Handy–Bessis bounds for a linear rotor in the potential 12 cos²θ − 10 cos⁶θ, with M = 0

A linear rigid rotor at an angle θ to a field has H = J² + V, with V = 12 cos²θ − 10 cos⁶θ, in units of its rotational constant. Its angular momentum about the field is M = 0, and J is not truncated. Bound the lowest level of this sector, E₀.

Bounds, including derived ones, are rounded outwards (lower ones down, upper ones up). Widths come from the printed numbers.

Let z = cos θ, with a prime for d/dz. The lowest state has no node, so μₜ = ∫zᵗψ dz are the moments of a positive measure. For a test function h, (H − E)h = R with
  R = (z² − 1)h″ + 2zh′ + (−10z⁶ + 12z² − E)h.
At E = E₀, ∫Rψ dz = 0. Taking h = zᵗ for even t gives
  −10μₜ₊₆ + 12μₜ₊₂ + [t(t + 1) − E]μₜ − t(t − 1)μₜ₋₂ = 0
With μ₀ = 1, in terms of E, μ₂ and μ₄,
  μ₆ = −0.1E + 1.2μ₂
  μ₈ = −0.2 + 0.6μ₂ − 0.1Eμ₂ + 1.2μ₄
  μ₁₀ = −0.12E + 0.24μ₂ + 2μ₄ − 0.1Eμ₄
  μ₁₂ = −0.24 − 0.42E + 0.01E² + 5.76μ₂ − 0.24Eμ₂ − 1.56μ₄
  μ₁₄ = −1.44 + 0.436E − 2.112μ₂ − 0.78Eμ₂ + 0.01E²μ₂ + 11.04μ₄ − 0.24Eμ₄

Their Hankel matrix must be positive, also when weighted by 1 − z². For instance,
  μ₂μ₆ − μ₄² = −0.1Eμ₂ + 1.2μ₂² − μ₄² ≥ 0
  μ₄μ₈ − μ₆² = −0.01E² + 0.24Eμ₂ − 0.2μ₄ − 1.44μ₂² + 0.6μ₂μ₄ − 0.1Eμ₂μ₄ + 1.2μ₄² ≥ 0
Where that fails, some h has R > 0, which the integral above forbids at E₀. At E = 2.07,
  h = z⁴ − 1.8z² + 1.72
  h′ = 4z³ − 3.6z
  h″ = 12z² − 3.6
  R = −10z¹⁰ + 18z⁸ − 5.2z⁶ − 3.67z⁴ + 1.566z² + 0.0396
R is positive for −1 < z < 1, with minimum 0.040 at z = 0. As h > 0 too, the local energy E + R/h exceeds E, and E₀ > 2.07 (Barta).
At E = 2.15,
  h = −z⁶ + 10z⁴ − 16.5z² + 15.3
  h′ = −6z⁵ + 40z³ − 33z
  h″ = −30z⁴ + 120z² − 33
  R = 10z¹² − 100z¹⁰ + 153z⁸ − 72.85z⁶ + 10.5z⁴ + 0.075z² + 0.105
R is positive for −1 < z < 1, with minimum 0.080 at z ≈ ±0.610. Also h > 0, so E₀ > 2.15.
At E = 2.33,
  h = −z⁴ + 2z² − 1.84
  h′ = −4z³ + 4z
  h″ = −12z² + 4
  R = 10z¹⁰ − 20z⁸ + 6.4z⁶ + 6.33z⁴ − 2.74z² + 0.2872
R is positive for −1 < z < 1, with minimum 0.015 at z ≈ ±0.447. Here h < 0, so the local energy E + R/h is below E, and E₀ < 2.33.
At E = 2.196,
  h = z⁶ − 8z⁴ + 13.34z² − 12.17
  h′ = 6z⁵ − 32z³ + 26.68z
  h″ = 30z⁴ − 96z² + 26.68
  R = −10z¹² + 80z¹⁰ − 121.4z⁸ + 65.504z⁶ − 12.352z⁴ + 0.70536z² + 0.04532
R is positive for −1 < z < 1, with minimum 0.039 at z ≈ ±0.391. Here h < 0, so the local energy E + R/h is below E, and E₀ < 2.196.
The table has the best bounds found as more moments are used, each with an exactly checked h. Diagonalization guides the search for E. The interval's width is relative to the first excitation energy in this sector, E₁ − E₀ ≈ 3.63.

moments up to | largest parity block | E₀ | width | seconds
z⁶ | 2 | [−0.1, 5.1] | 1.4 | 0.04
z⁸ | 3 | [0.5, 3.7] | 0.88 | 0.03
z¹⁰ | 3 | [2.10, 2.29] | 0.052 | 0.04
z¹² | 4 | [2.162, 2.192] | 0.0083 | 0.04
z¹⁴ | 4 | [2.172, 2.189] | 0.0047 | 0.05
z¹⁶ | 5 | [2.18097, 2.18131] | 9.4×10⁻⁵ | 0.06
z²⁰ | 6 | [2.181128, 2.181148] | 5.5×10⁻⁶ | 0.06
z²⁴ | 7 | [2.18113851, 2.18113873] | 6.1×10⁻⁸ | 0.08

With moments up to z¹⁰: without the matrix weighted by 1 − z², only E₀ ≤ 2.29 is found.

E₀ is concave in the coefficient of z⁶ in V, with slope ⟨z⁶⟩. The same method gives E₀ ≥ 2.1468426 at −10.5 and E₀ ≥ 2.2135301 at −9.5. The chords to E₀ ≤ 2.18113873 at −10 put ⟨z⁶⟩ in [0.0647, 0.0686], and diagonalization gives 0.0666.

Perturbation theory about the free rotor multiplies its lowest state by 1 + h₁ + h₂ + …, with
  h₁ = (−54z² + 15z⁴ + 10z⁶)/42
  h₂ = (10710048z² + 19949604z⁴ − 15565100z⁶ − 8198925z⁸ + 2690100z¹⁰ + 808500z¹²)/52972920
Its partial sums, of the terms as rounded, compare with the best bounds on E₀ as follows.

order | energy term | sum | (sum − nearer bound)/(E₁ − E₀)
0 and 1 | 18/7 ≈ 2.571429 | 2.571429 | 0.11
2 | ≈ −0.404359 | 2.167070 | −0.0039
3 | ≈ −0.006776 | 2.160294 | −0.0057
4 | ≈ 0.022377 | 2.182671 | 4.2×10⁻⁴
5 | ≈ 0.000926 | 2.183597 | 6.8×10⁻⁴
6 | ≈ −0.002661 | 2.180936 | −5.6×10⁻⁵

Let E* be the lowest level for M = 1. With test functions (1 − z²)^(1/2) h,
  R = (z² − 1)h″ + 4zh′ + (−10z⁶ + 12z² + 2 − E)h
  −10μₜ₊₆ + 12μₜ₊₂ + [(t + 1)(t + 2) − E]μₜ − t(t − 1)μₜ₋₂ = 0
  μ₆ = 0.2 − 0.1E + 1.2μ₂
  μ₈ = −0.2 + 1.2μ₂ − 0.1Eμ₂ + 1.2μ₄
  μ₁₀ = 0.24 − 0.12E + 0.24μ₂ + 3μ₄ − 0.1Eμ₄
At E = 3.676,
  h = z⁴ − 2z² + 2.383
  h′ = 4z³ − 4z
  h″ = 12z² − 4
  R = −10z¹⁰ + 20z⁸ − 11.83z⁶ + 2.324z⁴ − 0.052z² + 0.006092
R is positive for −1 < z < 1, with minimum 0.0058 at z ≈ ±0.111. Also h > 0, so E* > 3.676.
At E = 3.706,
  h = −z⁴ + 2.07z² − 2.44
  h′ = −4z³ + 4.14z
  h″ = −12z² + 4.14
  R = 10z¹⁰ − 20.7z⁸ + 12.4z⁶ − 1.454z⁴ − 0.11142z² + 0.02264
R is positive for −1 < z < 1, with minimum 0.0052 at z ≈ ±0.373. Here h < 0, so the local energy E + R/h is below E, and E* < 3.706.
Moments up to z²⁴ put E* in [3.68678695, 3.68678700], and E* − E₀ in [1.50564822, 1.50564849].